Be₂⁶⁺ at a bond length of 1.2, lowest ³Σu⁺ state: a two-sided bound from Temple's inequality, with a James–Coolidge function

Electrons 1 and 2 move around two fixed nuclei on the z axis: A, of charge 4, at z = −0.6, and B, of charge 4, at z = 0.6. Electron 1's distances from them are a₁ and b₁, electron 2's are a₂ and b₂, u is the distance between the electrons, and ∇ acts on the coordinates of both. E is the lowest level that is unchanged by rotations about the axis and by reflections in planes through it, is odd in z, and is antisymmetric in 1 and 2. In atomic units, without the constant Coulomb energy between A and B,
  H = −∇²/2 + V, with V = −4/a₁ − 4/a₂ − 4/b₁ − 4/b₂ + 1/u.
The task is to bound E from both sides, without a basis set. Proved bounds are rounded outwards at each step, starting from unrounded values, and the window comes from the printed bounds.

Use the prolate spheroidal coordinates λ₁ = (a₁ + b₁)/1.2 and μ₁ = (a₁ − b₁)/1.2, let p₁ = λ₁² − μ₁², and likewise for electron 2, so that V = 1/u − 40λ₁/(3p₁) − 40λ₂/(3p₂). The state is a function of λ₁, μ₁, λ₂, μ₂ and u that is antisymmetric in 1 and 2, and odd when μ₁ and μ₂ both change sign. With Δ = ∇²,
  |∇λ₁|² = 25(λ₁² − 1)/(9p₁), |∇μ₁|² = 25(1 − μ₁²)/(9p₁), |∇u|² = 2, Δλ₁ = 50λ₁/(9p₁), Δμ₁ = −50μ₁/(9p₁), Δu = 4/u,
  ∇λ₁·∇u = (λ₁(p₁ − λ₂² − μ₂² + 25u²/9) + 2λ₂μ₁μ₂)/(2up₁),
  ∇μ₁·∇u = −(μ₁(−p₁ − λ₂² − μ₂² + 25u²/9) + 2λ₁λ₂μ₂)/(2up₁),
and likewise with 1 and 2 exchanged. The other products of gradients are 0.

Let E₁ be the next level among states of this form. On these states (H − E)(H − E₁) ≥ 0, as no level lies between. For a trial state with mean ⟨H⟩ < E₁ and variance σ² = ⟨H²⟩ − ⟨H⟩², that gives
  ⟨H⟩ − σ²/(E₁ − ⟨H⟩) ≤ E ≤ ⟨H⟩ (Temple's inequality).
E₁ may be replaced by a proved lower bound that is still above ⟨H⟩, but not by a variational estimate, which is too high. So first bound E₁ from below.

Leaving out the repulsion can only lower each level, and leaves sums of two orbital energies. The two orbitals have opposite angular momenta about the axis, and a larger angular momentum costs more. The lowest such state of this form is 1σg1σu, and every other is at least as high as 1σg2σu, 2σg1σu or 1πu1πg.

To bound the orbital energies from below, let T = (k² − ∇²)/2 for one electron, and let −U be its attraction to the nuclei. By the Birman–Schwinger principle, it has as many levels below −k²/2 as kT⁻¹U has eigenvalues above k. For one nucleus of charge Z, that operator's eigenvalues are Z/n, and its eigenfunctions are the Sturmians of shell n, which are hydrogen-like orbitals that all have the exponent k. Keep the shells n ≤ N on each nucleus, and raise its other eigenvalues to Z/(N + 1). The result is the constant 8/(N + 1) plus an operator of finite rank, whose eigenvalues come from the Sturmians' overlaps, such as (1 + kR) exp(−kR) for two 1s Sturmians a distance R apart. Solving for k, separately for each parity in x, y and z, gives these lower bounds:
  orbital | N = 1 | N = 2 | N = 3
  1σg | −18.08 | −14.42 | −12.95
  2σg | −8.01 | −6.57 | −5.85
  1σu | −17.93 | −14.07 | −12.41
  1πu | −8.01 | −5.95 | −5.40
  2σu | −8.01 | −5.51 | −4.53
  1πg | −8.01 | −5.10 | −4.12
Those for N = 3 were verified in interval arithmetic. They give −17.48 for 1σg2σu, −18.26 for 2σg1σu and −9.52 for 1πu1πg, which proves E₁ ≥ −18.26.

Now take ψ = P exp(−S), with P a polynomial and S = α(λ₁ + λ₂). Then
  Hψ = (WP + ∇S·∇P − ΔP/2) exp(−S), with W = V + ΔS/2 − |∇S|²/2.
If every term of P has a factor 1 + u/2 or u², the term P/u cancels from Hψ, which simplifies the integrals, though a triplet's exact cusp would need 1 + u/4. The variance is the mean square of Hψ/ψ − ⟨H⟩, the deviation of the local energy. The tables of regions show where that is large, but do not steer the search. Each round screens the unused terms in a fixed list of 48, with rough integrals and exponents. It shortlists the three that look best and, at random, up to three that look poorer, optimizes these more accurately, and keeps whichever gives the least σ². From round 4 on, it also keeps the runner-up, not counting near-ties, if that cuts σ² by a further 12% or so. For each state that is kept, P is optimized again after S is rounded. These rounds are only computed, and the last state is then treated rigorously.

Start with S = 2.8(λ₁ + λ₂) and P = (1 + u/2)(μ₁ − μ₂).
Then ⟨H⟩ ≈ −19.95 and σ² ≈ 32. Temple's correction is about 32/1.7 ≈ 19.

Round 1. Of five regions, which may overlap, these have the largest shares of the variance:
  region | probability | share of σ² | mean deviation there
  an electron within 0.1 of a nucleus | 5% | 51% | −13
  an electron over 0.5 from both nuclei | 59% | 40% | 1.0
  μ₁μ₂ < −0.4 | 33% | 60% | −4
With the parameters that minimize σ² for each shortlisted term:
  term | its coefficient | ⟨H⟩ | σ²
  u²(μ₁³ − μ₂³) | 2.0 | −21.30 | 8.49
  u²(μ₁²μ₂ − μ₁μ₂²) | −4.5 | −21.54 | 6.65
  u³(μ₁³ − μ₂³) | 1.6 | −21.41 | 8.64
  u²(λ₁μ₁ − λ₂μ₂) | 3.0 | −20.78 | 20.9
Keep u²(μ₁²μ₂ − μ₁μ₂²). Rounded, S = 3.2(λ₁ + λ₂) and P = (1 + u/2)(μ₁ − μ₂) − 4u²(μ₁²μ₂ − μ₁μ₂²).
Then ⟨H⟩ ≈ −21.56 and σ² ≈ 6.8. Temple's correction is about 6.8/3.3 ≈ 2.1.

Round 2. Of five regions, which may overlap, these have the largest shares of the variance:
  region | probability | share of σ² | mean deviation there
  an electron within 0.1 of a nucleus | 9% | 24% | −2.0
  an electron over 0.5 from both nuclei | 37% | 58% | −0.3
  μ₁μ₂ < −0.4 | 72% | 39% | 0.1
With the parameters that minimize σ² for each shortlisted term:
  term | its coefficient | ⟨H⟩ | σ²
  (1 + u/2)(λ₁λ₂μ₁ − λ₁λ₂μ₂) | 0.62 | −21.58 | 6.31
  u²(λ₁μ₁³ − λ₂μ₂³) | 1.2 | −21.69 | 3.47
  (1 + u/2)(λ₂²μ₁²μ₂ − λ₁²μ₁μ₂²) | no gain (meaning under about 1%)
  u²(λ₂μ₁³ − λ₁μ₂³) | 0.92 | −21.69 | 3.76
  (1 + u/2)(λ₁λ₂μ₁²μ₂ − λ₁λ₂μ₁μ₂²) | no gain
  u²(μ₁³ − μ₂³) | 1.4 | −21.71 | 3.22
Keep u²(μ₁³ − μ₂³). Rounded, S = 3.2(λ₁ + λ₂) and P = (1 + u/2)(μ₁ − μ₂) − 3u²(μ₁²μ₂ − μ₁μ₂²) + 1.4u²(μ₁³ − μ₂³).
Then ⟨H⟩ ≈ −21.71 and σ² ≈ 3.2. Temple's correction is about 3.2/3.5 ≈ 0.91.

Round 3. Of five regions, which may overlap, these have the largest shares of the variance:
  region | probability | share of σ² | mean deviation there
  an electron within 0.1 of a nucleus | 9% | 20% | −0.6
  an electron over 0.5 from both nuclei | 40% | 52% | within ±0.05
  μ₁μ₂ < −0.4 | 69% | 49% | 0.1
With the parameters that minimize σ² for each shortlisted term:
  term | its coefficient | ⟨H⟩ | σ²
  (1 + u/2)(μ₁⁴μ₂³ − μ₁³μ₂⁴) | −0.97 | −21.72 | 2.56
  (1 + u/2)(μ₁⁴μ₂ − μ₁μ₂⁴) | −0.52 | −21.71 | 2.86
  (1 + u/2)(λ₁μ₁⁴μ₂ − λ₂μ₁μ₂⁴) | −0.38 | −21.71 | 3.04
  (1 + u/2)(λ₁μ₁³μ₂² − λ₂μ₁²μ₂³) | 1.4 | −21.72 | 2.65
  u²(λ₁μ₁²μ₂ − λ₂μ₁μ₂²) | 1.1 | −21.71 | 3.08
Keep (1 + u/2)(μ₁⁴μ₂³ − μ₁³μ₂⁴). Rounded, S = 3.1(λ₁ + λ₂) and P = (1 + u/2)(μ₁ − μ₂ − (μ₁⁴μ₂³ − μ₁³μ₂⁴)) − 2u²(μ₁²μ₂ − μ₁μ₂²) + 1.2u²(μ₁³ − μ₂³).
Then ⟨H⟩ ≈ −21.72 and σ² ≈ 2.6. Temple's correction is about 2.6/3.5 ≈ 0.74.

Round 4. Of five regions, which may overlap, these have the largest shares of the variance:
  region | probability | share of σ² | mean deviation there
  an electron within 0.1 of a nucleus | 9% | 11% | −0.2
  an electron over 0.5 from both nuclei | 41% | 58% | 0.2
  μ₁μ₂ < −0.4 | 68% | 36% | within ±0.05
With the parameters that minimize σ² for each shortlisted term:
  term | its coefficient | ⟨H⟩ | σ²
  (1 + u/2)(λ₁λ₂μ₁²μ₂ − λ₁λ₂μ₁μ₂²) | −0.83 | −21.74 | 2.00
  (1 + u/2)(μ₁²μ₂ − μ₁μ₂²) | −1.1 | −21.74 | 1.95
  (1 + u/2)(λ₂²μ₁³ − λ₁²μ₂³) | no gain
  (1 + u/2)(λ₁²μ₁ − λ₂²μ₂) | 0.11 | −21.73 | 2.47
One more, within 2% of the best, is left out of the table.
Keep (1 + u/2)(μ₁²μ₂ − μ₁μ₂²). Rounded, S = 3(λ₁ + λ₂) and P = (1 + u/2)(μ₁ − μ₂ − 1.4(μ₁⁴μ₂³ − μ₁³μ₂⁴) − (μ₁²μ₂ − μ₁μ₂²)) − u²(μ₁²μ₂ − μ₁μ₂²) + 1.4u²(μ₁³ − μ₂³).
Then ⟨H⟩ ≈ −21.74 and σ² ≈ 2.0. Temple's correction is about 2.0/3.5 ≈ 0.57.

Round 5. Of five regions, which may overlap, these have the largest shares of the variance:
  region | probability | share of σ² | mean deviation there
  an electron over 0.5 from both nuclei | 41% | 55% | 0.2
  μ₁μ₂ > 0.4 | under 0.5% | 18% | −9
  μ₁μ₂ < −0.4 | 68% | 28% | −0.1
With the parameters that minimize σ² for each shortlisted term:
  term | its coefficient | ⟨H⟩ | σ²
  (1 + u/2)(μ₁³ − μ₂³) | 1.2 | −21.785 | 0.944
  (1 + u/2)(λ₁μ₁³ − λ₂μ₂³) | 0.84 | −21.778 | 1.13
  (1 + u/2)(λ₁λ₂μ₁³ − λ₁λ₂μ₂³) | 0.71 | −21.774 | 1.15
  (1 + u/2)(λ₁μ₁²μ₂ − λ₂μ₁μ₂²) | no gain
Keep (1 + u/2)(μ₁³ − μ₂³). Rounded, S = 2.8(λ₁ + λ₂) and P = (1 + u/2)(μ₁ − μ₂ − 2.7(μ₁⁴μ₂³ − μ₁³μ₂⁴) − 2.3(μ₁²μ₂ − μ₁μ₂²) + μ₁³ − μ₂³) − 0.6u²(μ₁²μ₂ − μ₁μ₂²) + 0.5u²(μ₁³ − μ₂³).
Then ⟨H⟩ ≈ −21.783 and σ² ≈ 0.96. Temple's correction is about 0.96/3.5 ≈ 0.27.

Round 6. With the parameters that minimize σ² for each shortlisted term:
  term | its coefficient | ⟨H⟩ | σ²
  u²(μ₁⁴μ₂ − μ₁μ₂⁴) | −1.3 | −21.790 | 0.648
  u²(λ₂μ₁³ − λ₁μ₂³) | no gain
  u²(μ₁ − μ₂) | −0.36 | −21.790 | 0.818
  (1 + u/2)(λ₁μ₁³μ₂² − λ₂μ₁²μ₂³) | 1.0 | −21.791 | 0.798
The table's best two together give σ² ≈ 0.433.
Keep u²(μ₁⁴μ₂ − μ₁μ₂⁴) and (1 + u/2)(λ₁μ₁³μ₂² − λ₂μ₁²μ₂³). Rounded, S = 2.7(λ₁ + λ₂) and P = (1 + u/2)(μ₁ − μ₂ − 1.7(μ₁⁴μ₂³ − μ₁³μ₂⁴) − 3(μ₁²μ₂ − μ₁μ₂²) + 1.2(μ₁³ − μ₂³) + 1.2(λ₁μ₁³μ₂² − λ₂μ₁²μ₂³)) + 1.5u²(μ₁²μ₂ − μ₁μ₂²) + 0.1u²(μ₁³ − μ₂³) − 1.5u²(μ₁⁴μ₂ − μ₁μ₂⁴).
Then ⟨H⟩ ≈ −21.801 and σ² ≈ 0.44. Temple's correction is about 0.44/3.5 ≈ 0.13.

Round 7. Of five regions, which may overlap, these have the largest shares of the variance:
  region | probability | share of σ² | mean deviation there
  an electron within 0.1 of a nucleus | 9% | 28% | within ±0.05
  an electron over 0.5 from both nuclei | 40% | 62% | within ±0.05
  μ₁μ₂ < −0.4 | 69% | 42% | within ±0.05
With the parameters that minimize σ² for each shortlisted term:
  term | its coefficient | ⟨H⟩ | σ²
  u³(μ₁ − μ₂) | no gain
  (1 + u/2)(λ₂μ₁ − λ₁μ₂) | no gain
  (1 + u/2)(λ₁μ₁ − λ₂μ₂) | 0.65 | −21.805 | 0.327
  (1 + u/2)(λ₁λ₂μ₁ − λ₁λ₂μ₂) | 0.41 | −21.803 | 0.328
  u³(λ₂μ₁ − λ₁μ₂) | no gain
  (1 + u/2)(λ₁²λ₂μ₁ − λ₁λ₂²μ₂) | 0.14 | −21.804 | 0.317
Keep (1 + u/2)(λ₁²λ₂μ₁ − λ₁λ₂²μ₂). Rounded, S = 2.8(λ₁ + λ₂) and P = (1 + u/2)(μ₁ − μ₂ − 1.5(μ₁⁴μ₂³ − μ₁³μ₂⁴) − 3.5(μ₁²μ₂ − μ₁μ₂²) + 1.4(μ₁³ − μ₂³) + 1.5(λ₁μ₁³μ₂² − λ₂μ₁²μ₂³) + 0.13(λ₁²λ₂μ₁ − λ₁λ₂²μ₂)) + 1.6u²(μ₁²μ₂ − μ₁μ₂²) + 0.07u²(μ₁³ − μ₂³) − 2.1u²(μ₁⁴μ₂ − μ₁μ₂⁴).
Then ⟨H⟩ ≈ −21.804 and σ² ≈ 0.32. Temple's correction is about 0.32/3.5 ≈ 0.091.

Round 8. With the parameters that minimize σ² for each shortlisted term:
  term | its coefficient | ⟨H⟩ | σ²
  u²(μ₁³μ₂² − μ₁²μ₂³) | −0.91 | −21.805 | 0.296
  u²(μ₁ − μ₂) | −0.49 | −21.806 | 0.247
Two more, within 2% of the best, are left out of the table.
Keep u²(μ₁ − μ₂). Rounded, S = 2.8(λ₁ + λ₂) and P = (1 + u/2)(μ₁ − μ₂ − 1.5(μ₁⁴μ₂³ − μ₁³μ₂⁴) − 3.5(μ₁²μ₂ − μ₁μ₂²) + 1.3(μ₁³ − μ₂³) + 1.2(λ₁μ₁³μ₂² − λ₂μ₁²μ₂³) + 0.2(λ₁²λ₂μ₁ − λ₁λ₂²μ₂)) + u²(μ₁²μ₂ − μ₁μ₂²) + 0.3u²(μ₁³ − μ₂³) − 1.8u²(μ₁⁴μ₂ − μ₁μ₂⁴) − 0.5u²(μ₁ − μ₂).
Then ⟨H⟩ ≈ −21.806 and σ² ≈ 0.25. Temple's correction is about 0.25/3.5 ≈ 0.071.

Round 9. Of five regions, which may overlap, these have the largest shares of the variance:
  region | probability | share of σ² | mean deviation there
  an electron within 0.1 of a nucleus | 9% | 17% | −0.1
  an electron over 0.5 from both nuclei | 41% | 59% | within ±0.05
  μ₁μ₂ < −0.4 | 69% | 47% | 0.01
With the parameters that minimize σ² for each shortlisted term:
  term | its coefficient | ⟨H⟩ | σ²
  (1 + u/2)(λ₁λ₂μ₁²μ₂ − λ₁λ₂μ₁μ₂²) | −0.67 | −21.807 | 0.216
  u²(λ₁λ₂μ₁ − λ₁λ₂μ₂) | −0.064 | −21.807 | 0.242
  u³(μ₁³ − μ₂³) | −0.71 | −21.809 | 0.189
  (1 + u/2)(λ₁λ₂μ₁ − λ₁λ₂μ₂) | 0.59 | −21.807 | 0.215
Keep u³(μ₁³ − μ₂³). Rounded, S = 2.8(λ₁ + λ₂) and P = (1 + u/2)(μ₁ − μ₂ − 1.3(μ₁⁴μ₂³ − μ₁³μ₂⁴) − 3.2(μ₁²μ₂ − μ₁μ₂²) + 1.1(μ₁³ − μ₂³) + 1.1(λ₁μ₁³μ₂² − λ₂μ₁²μ₂³) + 0.2(λ₁²λ₂μ₁ − λ₁λ₂²μ₂)) + 0.6u²(μ₁²μ₂ − μ₁μ₂²) + 1.2u²(μ₁³ − μ₂³) − 2.1u²(μ₁⁴μ₂ − μ₁μ₂⁴) − 0.5u²(μ₁ − μ₂) − 0.7u³(μ₁³ − μ₂³).
Then ⟨H⟩ ≈ −21.809 and σ² ≈ 0.20. Temple's correction is about 0.20/3.5 ≈ 0.057.

Round 10. With the parameters that minimize σ² for each shortlisted term:
  term | its coefficient | ⟨H⟩ | σ²
  u²(μ₁³μ₂² − μ₁²μ₂³) | −0.74 | −21.810 | 0.174
  (1 + u/2)(λ₂²μ₁³ − λ₁²μ₂³) | no gain
  (1 + u/2)(λ₂μ₁ − λ₁μ₂) | 0.11 | −21.809 | 0.185
  u²(λ₂μ₁ − λ₁μ₂) | 0.22 | −21.809 | 0.174
  (1 + u/2)(λ₁λ₂μ₁²μ₂ − λ₁λ₂μ₁μ₂²) | −0.62 | −21.810 | 0.153
Keep (1 + u/2)(λ₁λ₂μ₁²μ₂ − λ₁λ₂μ₁μ₂²). Rounded, S = 2.9(λ₁ + λ₂) and P = (1 + u/2)(μ₁ − μ₂ − 1.2(μ₁⁴μ₂³ − μ₁³μ₂⁴) − 2.4(μ₁²μ₂ − μ₁μ₂²) + 1.1(μ₁³ − μ₂³) + 1.5(λ₁μ₁³μ₂² − λ₂μ₁²μ₂³) + 0.25(λ₁²λ₂μ₁ − λ₁λ₂²μ₂) − 0.7(λ₁λ₂μ₁²μ₂ − λ₁λ₂μ₁μ₂²)) + u²(μ₁²μ₂ − μ₁μ₂²) + 1.5u²(μ₁³ − μ₂³) − 2.3u²(μ₁⁴μ₂ − μ₁μ₂⁴) − 0.6u²(μ₁ − μ₂) − 0.81u³(μ₁³ − μ₂³).
Then ⟨H⟩ ≈ −21.809 and σ² ≈ 0.16. Temple's correction is about 0.16/3.5 ≈ 0.046.
One more round still finds a gain, but only 10 rounds were planned, so stop here.

For the last state kept, Neumann's expansion of 1/u reduces the integrals to one dimension, where they were enclosed in interval arithmetic. One term of (Hψ)² has a factor 1/u², which that expansion can't treat. It is the square of a vector's component along the line between the electrons, and where they are close it was bounded by the whole vector's square, which adds a little to the variance. The result is ⟨H⟩ ≈ −21.80921 and σ² ≤ 0.160. Temple's correction is at most 0.160/3.54 ≤ 0.0452, which proves −21.8545 ≤ E ≤ −21.8092, a window of 0.045.